Vibrational levels v = 0 to 3 of ²⁷Al³¹P

The ³Π state of ²⁷Al³¹P, not rotating and with electron spin ignored, is modelled in cm⁻¹ on the whole line by

H = −2.63 d²/dx² + V, V = 19890y² − 600y³ + 300y⁴ + 900y⁵ + 400y⁶, y = 1 − e⁻ˣ < 1.

Here x = 1.5(r − 2.223) for a bond length r in Å, and the reduced mass 14.42 u gives the kinetic coefficient K = 2.63. V was fitted to B3LYP/def2-TZVPP energies from 1.98 to 2.64 Å (rms error 0.8 cm⁻¹ about its unrounded minimum) and made to keep a single well outside that range; the rounded numbers define H.

Enclose the eigenvalues E₀ < … < E₃. Could a single Morse curve have these 4 levels? All claims are about this model, not about experiment.

Bounds, including derived ones and any figure marked "at least", are rounded outwards (lower ones down, upper ones up). Unless stated otherwise, widths and differences come from the printed numbers.

A lower bound on E₃ from a trial function needs one on E₄ first. The Morse curve M = 19800(y − 0.0005)² − 1 lies under V, since V − M ≈ 0.995 + 19.8y + 90y² − 600y³ + 300y⁴ + 900y⁵ + 400y⁶ is never negative for y ≤ 1 (Sturm's theorem). Its levels, 456.1664(v + ½) − 2.63(v + ½)² − 1, are lower bounds by the min–max principle: E₀ ≥ 226.4, E₁ ≥ 677.3, E₂ ≥ 1122.9, E₃ ≥ 1563.3 and E₄ ≥ 1998.4.

As trial functions take φ_v = exp(−(86.44 − v)x − 87e⁻ˣ) L_v^(172.88 − 2v)(174e⁻ˣ), with L a Laguerre polynomial. They are the eigenfunctions of a Morse curve close to 19906(y − 0.00069)², and their mean energies ε and variances σ² are rational. Kato's inequalities, ε − σ²/(β − ε) ≤ E_v ≤ ε + σ²/(ε − α) for E_(v−1) ≤ α < ε < β ≤ E_(v+1), pass each level's best bound so far to its neighbour. Going down, the first step is 1568.26680 − 7.1459/(1998.4 − 1568.26680) for E₃. Going up from E₀ ≤ 228.0706, the first step is 680.12508 + 3.740/452.05448 for E₁.

v | ε | σ² | lower | upper
0 | 228.07050 | 2.104 | 228.0658 | 228.0706
1 | 680.12508 | 3.740 | 680.1167 | 680.1334
2 | 1126.84753 | 3.685 | 1126.8391 | 1126.8558
3 | 1568.26680 | 7.1459 | 1568.2501 | 1568.2830

Lehmann's method uses all functions at once: if (H − λ)(H − 1998.4) is negative on a j-dimensional space, at least j levels lie between λ and 1998.4, and as at most 4 lie below that, E_(4−j) > λ. Take exp(−(83.44 + k)x − 87e⁻ˣ) for k = 0, …, N − 1, which span φ₀ to φ₃ at N = 4. With Ritz values from above, the widths, in parts per million of the fundamental (452.1 cm⁻¹), are as follows. The first row is the table above, and the others are taken before rounding. Only the first row's time includes optimizing the exponents.

functions | E₀ | E₁ | E₂ | E₃ | time
one each | 11 | 37 | 37 | 73 | 500 ms
N = 4 | 0.11 | 2.0 | 7.3 | 35 | 5 ms
N = 8 | <0.001 | <0.001 | <0.001 | 0.093 | 7 ms
N = 12 | <0.001 | <0.001 | <0.001 | <0.001 | 10 ms

Combining the same 4 functions divides the width by 100 for E₀, and by 2.1 for E₃. For v = 1, ε is provably below E_v (by 0.0012), so the mean alone would have been a false upper bound. The best of these enclosures for ²⁷Al³¹P, rounded outwards, are:

v | E_v | E_v − 2E_(v−1) + E_(v−2)
0 | [228.06642, 228.06643] | –
1 | [680.12630, 680.12631] | –
2 | [1126.84717, 1126.84718] | [−5.33903, −5.33899]
3 | [1568.26006, 1568.26007] | [−5.30800, −5.30796]

A Morse spectrum has equal second differences, so these levels are not one. Extrapolating it from the lowest three gives 3E₂ − 3E₁ + E₀ for v = 3. That lies in [1568.22900, 1568.22907], and is too low by at least 0.030 cm⁻¹.

Gaps and ratios use the printed bounds unless stated. Intermediate decimals and uncertified values are each rounded from full precision.